Three quarks of masses 1, 1 and 5 with a Coulomb strength of 0.4

In the 3D continuum (ħ = 1), with no exchange symmetry imposed, H = p₁²/2 + p₂²/2 + p₃²/10 + Σ (rᵢⱼ − 0.4/rᵢⱼ). Bound the lowest energy E at zero total momentum.

Final and intermediate bounds are rounded outwards (lower ones down, upper ones up), with their coefficients rounded in the safe direction. Gaps come from the printed numbers.

1. Sharing the kinetic energy. Each of these momenta is conjugate to its pair's separation, and is squared using p₁ + p₂ + p₃ = 0:
k₁₂ = p₁/2 − p₂/2, k₁₂² = p₁²/2 + p₂²/2 − p₃²/4
k₁₃ = 0.7p₁ − 0.3p₃, k₁₃² = 0.7p₁² − 0.21p₂² + 0.3p₃²
k₂₃ = 0.7p₂ − 0.3p₃, k₂₃² = −0.21p₁² + 0.7p₂² + 0.3p₃²
The kinetic energy is at least 0.594k₁₂² + 0.414k₁₃² + 0.414k₂₃², term by term:
p₁²: (1/2)·0.594 + 0.7·0.414 − 0.21·0.414 ≤ 1/2
p₂²: (1/2)·0.594 − 0.21·0.414 + 0.7·0.414 ≤ 1/2
p₃²: −(1/4)·0.594 + 0.3·0.414 + 0.3·0.414 ≤ 0.1

2. The pairs. H is at least the sum of three pair Hamiltonians, each its ak² plus its potential. If φu > 0 and Q = r(h − ε)(φu)/φ ≥ 0, then h ≥ ε, by Barta's inequality. The polynomial u is the series solution of Q = 0, cut off and rounded down.
As 0.594 ≥ 1/1.69, pair 12 is at least h/1.69, with h = −∇² − 0.676/r + 1.69r.
ε = 2.53, φ = exp(−2.4r): Q = −ru″ − (2 − 4.8r)u′ + (4.124 − 8.29r + 1.69r²)u.
Then u = 1 + 2.062r + 1.685r² + 0.6434r³ gives Q ≥ 0.001288r + 0.00016r² + 1.4344r³ − 2.4862r⁴ + 1.0873r⁵ ≥ 0, as 2.4862² ≤ 4·1.4344·1.0873.
As 0.414 ≥ 1/2.42, pairs 13 and 23 are each at least h/2.42, with h = −∇² − 0.968/r + 2.42r.
ε = 2.96, φ = exp(−2.8r): Q = −ru″ − (2 − 5.6r)u′ + (4.632 − 10.8r + 2.42r²)u.
Then u = 1 + 2.316r + 2.149r² + 0.9525r³ gives Q ≥ 0.003312r + 0.000168r² + 2.8095r³ − 5.0865r⁴ + 2.3050r⁵ ≥ 0, as 5.0865² ≤ 4·2.8095·2.3050.
So E ≥ 2.53/1.69 + 2.96/2.42 + 2.96/2.42 ≥ 3.943.

3. A Gaussian. Take ψ = exp(−(r₁₂² + 2r₁₃² + 2r₂₃²)/2), and read its coefficients as conductances, with Laplacian
L = [3, −1, −2; −1, 3, −2; −2, −2, 4].
With node 3 grounded, its inverse is [3, 1; 1, 3]/8.
The resistances Rᵢⱼ are 4 (12), 3 (13) and 3 (23), over 8. Each component of rᵢⱼ has the variance Rᵢⱼ/2, so ⟨r⟩ = 2√(R/π) and ⟨1/r⟩ = 2/√(πR), while ⟨pᵢ²⟩ = 3Lᵢᵢ/2. The kinetic energy is (3/4)(3 + 3 + 4/5) = 5.1, Σ⟨1/r⟩ = 2√(8/π)·(1/√4 + 1/√3 + 1/√3) ≥ 5.2810, and Σ⟨r⟩ = 2(√4 + √3 + √3)/√(8π) ≤ 2.1799.

4. The upper bound. Stretching that state by t gives ⟨H⟩ ≤ 5.1/t² + 2.1799t − 2.1124/t. At t = 1.5, E ≤ 4.129.

Result: 3.943 ≤ E ≤ 4.129. The gap is 8.2% of the trial state's kinetic energy, 5.1/1.5² ≈ 2.27. Exact pair levels, which guided each ε, would give 4.046, and a basis of Gaussians gives 4.073 (both uncertified).

Second case. With no exchange symmetry imposed, H = p₁²/2 + p₂²/2 + p₃²/10 + Σ (rᵢⱼ − 0.6/rᵢⱼ).

1. Sharing the kinetic energy. As in the last case.

2. The pairs.
As 0.594 ≥ 1/1.69, pair 12 is at least h/1.69, with h = −∇² − 1.014/r + 1.69r.
ε = 2.13, φ = exp(−2.5r): Q = −ru″ − (2 − 5r)u′ + (3.986 − 8.38r + 1.69r²)u.
Then u = 1 + 1.99r + 1.58r² + 0.592r³ gives Q ≥ 0.006 + 0.02214r + 0.00768r² + 1.362r³ − 2.291r⁴ + r⁵ ≥ 0, as 2.291² ≤ 4·1.362·1.000.
As 0.414 ≥ 1/2.42, pairs 13 and 23 are each at least h/2.42, with h = −∇² − 1.452/r + 2.42r.
ε = 2.29, φ = exp(−2.9r): Q = −ru″ − (2 − 5.8r)u′ + (4.348 − 10.7r + 2.42r²)u.
Then u = 1 + 2.174r + 1.893r² + 0.7789r³ gives Q ≥ 0.003752r + 0.000964r² + 1.9454r³ − 3.7532r⁴ + 1.8849r⁵ ≥ 0, as 3.7532² ≤ 4·1.9454·1.8849.
So E ≥ 2.13/1.69 + 2.29/2.42 + 2.29/2.42 ≥ 3.152.

3. A Gaussian. As in the last case.

4. The upper bound. Stretching that state by t gives ⟨H⟩ ≤ 5.1/t² + 2.1799t − 3.1686/t. At t = 1.4, E ≤ 3.391.

Result: 3.152 ≤ E ≤ 3.391. The gap is 9.2% of the trial state's kinetic energy, 5.1/1.4² ≈ 2.60. Exact pair levels would give 3.256, and a basis of Gaussians gives 3.299 (both uncertified).